Metropolis dynamics of an Ising chain with second-neighbour coupling

Each site of an infinite chain has a spin + or −. A configuration's weight has a factor 1/3 for each pair of equal neighbours and 2 for each equal pair at distance 2. Each site flips at the rate min(1, new weight/old weight). Bound the generator's gap Δ in equilibrium.

All bounds are rounded outwards (lower ones down, upper ones up). The percentage width comes from the printed bounds, as does the factor after “at least”, which is rounded down.

Minus the generator is H = Σhᵢ, where hᵢ flips site i (the dot), and is a projector times the sum g of its two rates:
context | + → − | − → + | g
++·++ | 1 | 4/9 | 13/9
++·+− −+·++ | 1 | 1/9 | 10/9
++·−+ +−·++ | 1/4 | 1 | 5/4
++·−− +−·+− −+·−+ −−·++ | 1 | 1 | 2
+−·−+ | 1/36 | 1 | 37/36
+−·−− −−·−+ | 1/9 | 1 | 10/9
−+·+− | 1 | 1/36 | 37/36
−+·−− −−·+− | 1 | 1/4 | 5/4
−−·−− | 4/9 | 1 | 13/9

Path coupling gives Δ ≥ κ if a one-site difference between two copies always heals faster, by κ, than it spreads. It spreads to a neighbour at the difference of that neighbour's two flip rates. The worst contexts, one for each net rate:
context | healing rate | spreading rates at offsets −2,−1,1,2 | net
+++−·−+−+ | 37/36 | 3/4, 8/9, 2/9, 1/12 | −11/12
+++−·−+−− | 37/36 | 3/4, 8/9, 2/9, 1/3 | −7/6
++++·+−−− | 10/9 | 0, 3/4, 8/9, 3/4 | −23/18
+++−·−++− | 37/36 | 3/4, 8/9, 8/9, 0 | −3/2
+++−·−+++ | 37/36 | 3/4, 8/9, 8/9, 3/4 | −9/4
So it fails.

On 2 free sites (in parentheses) between fixed ones, the slowest blocks of H are
++(++,+−,−+,−−)++ (and 1 more with this spectrum): [[72,−36,−36,0], [−16,25,0,−9], [−16,0,25,−9], [0,−36,−36,72]]/36, eigenvalues 0, 25/36, 2, 97/36
++(++,+−,−+,−−)+− (and 3 more with this spectrum): [[72,−36,−36,0], [−4,13,0,−9], [−16,0,52,−36], [0,−36,−36,72]]/36, characteristic polynomial x(x − 2)(324x² − 1233x + 754), eigenvalues 0, 0.765, 2, 3.04
++(++,+−,−+,−−)−+ (and 3 more with this spectrum): [[45,−9,−36,0], [−36,72,0,−36], [−4,0,5,−1], [0,−36,−36,72]]/36, characteristic polynomial x(144x³ − 776x² + 1201x − 546), eigenvalues 0, 0.837, 1.47, 3.08
++(++,+−,−+,−−)−− (and 1 more with this spectrum): [[18,−9,−9,0], [−9,18,0,−9], [−1,0,2,−1], [0,−9,−9,18]]/9, characteristic polynomial x(x − 2)(9x² − 38x + 24), eigenvalues 0, (19 − √145)/9, 2, (19 + √145)/9

On 3 free sites, the slowest blocks of H are
++(+++,++−,+−+,+−−,−++,−+−,−−+,−−−)++ (and 1 more with this spectrum): [[108,−36,−36,0,−36,0,0,0], [−16,61,0,−9,0,−36,0,0], [−16,0,34,−9,0,0,−9,0], [0,−36,−36,108,0,0,0,−36], [−16,0,0,0,61,−36,−9,0], [0,−4,0,0,−4,9,0,−1], [0,0,−36,0,−36,0,108,−36], [0,0,0,−36,0,−36,−36,108]]/36, eigenvalues 0, 0.435, 1.48, 1.52, 1.80, …
++(+++,++−,+−+,+−−,−++,−+−,−−+,−−−)−− (and 1 more with this spectrum): [[108,−36,−36,0,−36,0,0,0], [−36,108,0,−36,0,−36,0,0], [−4,0,17,−4,0,0,−9,0], [0,−36,−36,108,0,0,0,−36], [−16,0,0,0,88,−36,−36,0], [0,−4,0,0,−9,17,0,−4], [0,0,−36,0,−36,0,88,−16], [0,0,0,−36,0,−36,−36,108]]/36, characteristic polynomial x(36x − 53)(9x² − 49x + 57)(324x⁴ − 3537x³ + 12677x² − 16081x + 4246), eigenvalues 0, 0.353, 53/36, (49 − √349)/18, 2.13, …

The transfer matrix on ++, +−, −+, −− is [[2,3,0,0], [0,0,6,1], [1,6,0,0], [0,0,3,2]]/3. From (3x² + 4x − 3)(3x² − 8x + 3) = 0 its top eigenvalue is (4 + √7)/3, with left vector (1, 4.646, 4.646, 1) and right (1, 1.549, 1.549, 1). Unrounded, these give P(+++) = 0.018, P(++−) = 0.043, P(+−+) = 0.396, P(+−−) = 0.043, P(−++) = 0.043, P(−+−) = 0.396, P(−−+) = 0.043, P(−−−) = 0.018.

Upper bounds. A test function Σₓe^(ikx)uₓ gives Δ ≤ f/S, its Dirichlet form over its variance, per site. Below, [w] is 1 where the string w occurs and 0 elsewhere. For u = spin at k = π, f sums probability × rate × |change|² over one direction of each move that contributes: ++(−→+)++ 0.00374 × 4/9 × 4; ++(−→+)+− 0.0348 × 1/9 × 4; ++(−→+)− 0.00414 × 1 × 4; −+(−→+)++ 0.0348 × 1/9 × 4; −+(−→+)+− 0.323 × 1/36 × 4; −+(−→+)−+ 0.0269 × 1 × 4; −+(−→+)−− 0.0116 × 1/4 × 4; −(−→+)− 0.0184 × 1 × 4; +−(−→+)+ 0.0298 × 1 × 4; −−(−→+)++ 0.00125 × 1 × 4; −−(−→+)+− 0.0116 × 1/4 × 4. S is the Fourier sum of the covariances at all distances, and both come from unrounded values. The best few distinct bounds from each length of string, with k the best multiple of π/2 or π/3 for each u:
u | mean | covariance at distance 0, 1, … | k | S | f | Δ ≤
spin | 0 | 1.00, −0.756, 0.659 | π | 10.9 | 0.419 | 0.0385
[++] | 0.0610 | 0.0573, 0.0146, 0.00180 | 0 | 0.0930 | 0.141 | 1.52
[+−] | 0.439 | 0.246, −0.193, 0.165 | π | 2.737 | 0.1726 | 0.0631
[+++] | 0.0184 | 0.0180, 0.00519, 0.00133 | π | 0.0112 | 0.0189 | 1.69
[+−+] | 0.396 | 0.239, −0.157, 0.166 | π | 2.598 | 0.1216 | 0.0469
[+−+−] | 0.358 | 0.230, −0.128, 0.164, −0.128 | π | 2.468 | 0.1790 | 0.0726
Optimizing u on 3, 4, 5, 7, 9 sites (4, 8, 16, 64, 256 parameters, 0.6 s) gives Δ ≤ 0.0385, 0.0383, 0.0381, 0.0380, 0.0380 at k = π.

Lower bounds. Let εₘ be the least nonzero level of m consecutive terms with the worst fixed boundary. Terms more than 2 apart commute, so their products are ≥ 0, and ‖h‖ ≤ 2. Squaring the block and adding its translates, as Knabe did, then gives Δ ≥ (mεₘ − 2² × 2)/(m − 2), which no length below makes positive. More flexibly, a semidefinite program makes Σᵢⱼhᵢhⱼ/(m − |i − j|) − γΣhᵢ/m + Y⊗1 − 1⊗Y ≥ 0 on the block, where Y acts on the excited states of m − 1 terms, within each class of strings that they connect. Over all translates Y cancels and only distant products are missing, so H² ≥ γH and Δ ≥ γ.
m | largest matrix | εₘ ≥ | that boundary | unknowns in Y | γ | seconds
3 | 8 | 0.3528 | ++…−− | 96 | 0.0105 | 0.07
4 | 16 | 0.2528 | ++…++ | 448 | 0.0313 | 0.2
5 | 32 | 0.1933 | ++…−− | 1920 | 0.0344 | 2
6 | 64 | 0.1587 | ++…++ | 7936 | 0.0361 | 87
7 | 128 | 0.1350 | ++…−− | – | not run | 0.2
8 | 256 | 0.1181 | ++…++ | – | not run | 0.7

What mattered at m = 5. Each version of that inequality is limited by a worst block state (uncertified), whose products at distance 0, 1, … add up to about the best γ, in units of its energy. With Y = 0 it has 14, 21, 30, 21, 14% of its energy on successive terms (averaged over degenerate states), whereas Y forces equal shares.
version | % of its energy in the leading contexts | products by distance | γ
Y = 0 | +−·+−: 17, −+·−+: 17, ++·+−: 6, +−·−−: 6, the rest: 54 | 1.509, −1.244, −0.531, 0.007, 0.003 | none
no products beyond distance 2 | +−·+−: 17, −+·−+: 17, +−·−+: 10, −+·+−: 10, the rest: 46 | 1.4610, −0.9328, −0.5047 | 0.0234
full | +−·+−: 33, −+·−+: 33, ++·+−: 4, +−·−−: 4, the rest: 26 | 1.7233, −1.3406, −0.3503, 0.0012, 0.0008 | 0.0344

So 0.0361 ≤ Δ ≤ 0.0380, a width of 5.0% of the upper bound. The level ε₈ exceeds Δ by a factor of at least 3.1.